Order of two Bloch levels at X in a face-centred cubic lattice with space group F23

A particle in the infinite continuum has H = −∇² + V, with

V = 2.5 C₁ − 0.8 C₂ + 0.1 C₃
C₁ = cos x cos y cos z
C₂ = sin 3x sin y sin z + cyclic
C₃ = cos(4x + 2y) + cos(4x − 2y) + cyclic

Lengths are in units of a/2π and energies of (2πħ/a)²/2m, for a cube of side a. Reciprocal vectors G = (h, j, l) have integer entries that are all even or all odd, and |G|² = h² + j² + l².

At Bloch vector k = (1, 0, 0), sector A is even under (x, y, z) → (−x, −y, z) and (−x, y, −z). Sector B is odd under (−x, −y, z) and (−x, y, −z). Bound their lowest levels, E_A and E_B, and Δ = E_B − E_A. “+ cyclic” adds the two images, under x → y → z → x, of all the terms before it in its sum.

Bounds are rounded outwards (lower ones down, upper ones up), and each term in a sum's upper bound is rounded up. Percentages and bounds on Δ come from the printed numbers.

Term by term V ≥ −(2.5×1 + 0.8×3 + 0.1×6) = −5.5, and subdividing the cell proves V ≥ v = −3.01.

Sector A has symmetrized waves of kinetic energy 1, 2, 5, …, of which twelve are needed.

function | kinetic energy t | mean square
f₁ = cos x | 1 | 1/2
f₂ = cos y cos z | 2 | 1/4
f₃ = cos 2x cos y cos z | 6 | 1/8
f₄ = sin 2x sin y sin z | 6 | 1/8
f₅ = cos 3x cos 2y | 13 | 1/4
f₆ = sin 2x sin 3y sin z | 14 | 1/8
f₇ = sin 2x sin y sin 3z | 14 | 1/8
f₈ = cos x cos 4z | 17 | 1/4
f₉ = sin 4x sin y sin z | 18 | 1/8
f₁₀ = cos x cos 4y cos 2z | 21 | 1/8
f₁₁ = cos 3x cos 4z | 25 | 1/4
f₁₂ = cos 5x cos 2y | 29 | 1/4

C₁f₁ = (1/2) f₂ + (1/2) f₃
C₂f₁ = (1/2) f₄ + (1/2) f₆ + (1/2) f₇ + (1/2) f₉
C₃f₁ = f₅ + f₈ + 2 f₁₀ + f₁₁ + f₁₂
Vf₁ = 1.25 f₂ + 1.25 f₃ − 0.4 f₄ + 0.1 f₅ − 0.4 f₆ − 0.4 f₇ + 0.1 f₈ − 0.4 f₉ + 0.2 f₁₀ + 0.1 f₁₁ + 0.1 f₁₂

So f₁ has energy θ = 1, and squared couplings (after normalization) w₂ = 1.25²/2 = 0.78125, w₃ = 1.25²/4 = 0.390625, w₄ = 0.4²/4 = 0.04, w₅ = 0.1²/2 = 0.005, w₆ = 0.4²/4 = 0.04, w₇ = 0.4²/4 = 0.04, w₈ = 0.1²/2 = 0.005, w₉ = 0.4²/4 = 0.04, w₁₀ = 0.2²/4 = 0.01, w₁₁ = 0.1²/2 = 0.005 and w₁₂ = 0.1²/2 = 0.005. W = V − v is nonnegative with mean 3.01 in f₁, so Cauchy–Schwarz gives W ≥ |Wf₁⟩⟨Wf₁|/⟨f₁, Wf₁⟩ (Aronszajn). This rank-one term lifts the lowest level of −∇² + v from −2.01 to at least E, for any E between that and the next level, −1.01, at which Σ w/(t + v − E) ≤ 3.01²/(E + 2.01) − 3.01. At E = −1.13 the left side is 0.78125/0.12 + 0.430625/4.12 + 0.005/11.12 + 0.08/12.12 + 0.005/15.12 + 0.04/16.12 + 0.01/19.12 + 0.005/23.12 + 0.005/27.12 ≤ 6.511 + 0.105 + 0.001 + 0.007 + 0.001 + 0.003 + 0.001 + 0.001 + 0.001 = 6.631 and the right is at least 7.285, so E_A ≥ −1.13. V averages 0 in f₂, so f₁ + u f₂ has energy (1 + 1.25 u + u²)/(1 + 0.5 u²), and u = −0.82 gives E_A ≤ 0.49.

Sector B starts at t = 1, 2, 5, …, of which 13 are needed.

function | t | mean square
g₁ = sin x | 1 | 1/2
g₂ = cos 2x sin y sin z | 6 | 1/8
g₃ = sin 2x cos y cos z | 6 | 1/8
g₄ = sin 3y sin z | 10 | 1/4
g₅ = sin y sin 3z | 10 | 1/4
g₆ = sin 3x cos 2y | 13 | 1/4
g₇ = cos 2x sin 3y sin z | 14 | 1/8
g₈ = cos 2x sin y sin 3z | 14 | 1/8
g₉ = sin x cos 4z | 17 | 1/4
g₁₀ = cos 4x sin y sin z | 18 | 1/8
g₁₁ = sin x cos 4y cos 2z | 21 | 1/8
g₁₂ = sin 3x cos 4z | 25 | 1/4
g₁₃ = sin 5x cos 2y | 29 | 1/4

C₁g₁ = (1/2) g₃
C₂g₁ = (1/2) g₂ + (1/2) g₄ + (1/2) g₅ − (1/2) g₇ − (1/2) g₈ − (1/2) g₁₀
C₃g₁ = −g₆ − g₉ + 2 g₁₁ + g₁₂ + g₁₃
Vg₁ = −0.4 g₂ + 1.25 g₃ − 0.4 g₄ − 0.4 g₅ − 0.1 g₆ + 0.4 g₇ + 0.4 g₈ − 0.1 g₉ + 0.4 g₁₀ + 0.2 g₁₁ + 0.1 g₁₂ + 0.1 g₁₃

Here θ = 1, and w₂ = 0.4²/4 = 0.04, w₃ = 1.25²/4 = 0.390625, w₄ = 0.4²/2 = 0.08, w₅ = 0.4²/2 = 0.08, w₆ = 0.1²/2 = 0.005, w₇ = 0.4²/4 = 0.04, w₈ = 0.4²/4 = 0.04, w₉ = 0.1²/2 = 0.005, w₁₀ = 0.4²/4 = 0.04, w₁₁ = 0.2²/4 = 0.01, w₁₂ = 0.1²/2 = 0.005 and w₁₃ = 0.1²/2 = 0.005. Now W has mean 3.01, and E = −1.02 lies between −2.01 and −1.01. The sum is 0.430625/4.01 + 0.16/8.01 + 0.005/11.01 + 0.08/12.01 + 0.005/15.01 + 0.04/16.01 + 0.01/19.01 + 0.005/23.01 + 0.005/27.01 ≤ 0.108 + 0.020 + 0.001 + 0.007 + 0.001 + 0.003 + 0.001 + 0.001 + 0.001 = 0.143, against 3.01²/0.99 − 3.01 ≥ 6.141, so E_B ≥ −1.02. V averages −0.05 in g₃, so g₁ + u g₃ has energy (1 + 0.625 u + 1.4875 u²)/(1 + 0.25 u²), and u = −0.25 gives E_B ≤ 0.93.

So far −1.51 ≤ Δ ≤ 2.06, which leaves the order open. Now let P project on a sector's n functions of least kinetic energy, listed above or not. Ritz's upper bound ignores the rest. Schur's lower bound keeps the couplings to them, but lowers V to −3.01 among them. Aronszajn's lowers W = V + 3.01 ≥ 0 to WP(PWP)⁻¹PW, and also bounds the second level, which Temple's inequality needs.

sector | n | Ritz (upper) | Schur | Aronszajn | Temple | (upper − best lower)/splitting | time
A | 1 | 1.00 | −1.36 | −1.13 | −9.76 | 402% | 4 ms
A | 4 | 0.44 | 0.27 | 0.29 | 0.11 | 28% | 5 ms
A | 9 | 0.361 | 0.350 | 0.350 | 0.291 | 2.1% | 6 ms
A | 21 | 0.3550 | 0.3518 | 0.3518 | 0.3272 | 0.60% | 8 ms
A | 49 | 0.352294 | 0.352252 | 0.352252 | 0.351599 | 0.0079% | 15 ms
A | 113 | 0.35225567 | 0.35225552 | 0.35225552 | 0.35225130 | 2.8×10⁻⁵% | 45 ms
B | 1 | 1.00 | −1.02 | −1.02 | no bound | 381% | 4 ms
B | 4 | 1.00 | 0.76 | 0.78 | 0.14 | 42% | 4 ms
B | 9 | 0.913 | 0.871 | 0.872 | 0.582 | 7.7% | 5 ms
B | 21 | 0.8861 | 0.8816 | 0.8816 | 0.8159 | 0.85% | 8 ms
B | 49 | 0.882328 | 0.882285 | 0.882285 | 0.880966 | 0.0081% | 15 ms
B | 113 | 0.88228903 | 0.88228861 | 0.88228862 | 0.88226585 | 7.7×10⁻⁵% | 45 ms

Hence 0.53003295 ≤ Δ ≤ 0.53003351, and A is lower. Among all the levels at this k (uncertified), E_A is band 1 and E_B is band 2.

First-order perturbation theory gives Δ = 0, missing the splitting. Second order gives 1 − 0.78125/1 − 0.430625/5 − 0.005/12 − 0.08/13 − 0.005/16 − 0.04/17 − 0.01/20 − 0.005/24 − 0.005/28 ≈ 0.1225 for A, which is provably too low, by about 43% of |Δ|. For B it gives 1 − 0.430625/5 − 0.16/9 − 0.005/12 − 0.08/13 − 0.005/16 − 0.04/17 − 0.01/20 − 0.005/24 − 0.005/28 ≈ 0.8860, which is provably too high, by about 0.70% of |Δ|.

Against E_A ≈ 0.35226, at n = 9 the Ritz value, 0.36092, is 0.00866 too high and the Schur bound, 0.35035, is 0.00191 too low. The omitted part of the state has mean kinetic energy 15 and mean potential −0.5 (uncertified), where the bound assumes −3.01. Giving every omitted function the least of their kinetic energies, 10, makes the Schur bound 0.34097, which multiplies its error by 5.9. Using the floor −5.5 instead makes the Schur bound 0.34739, which multiplies its error by 2.5.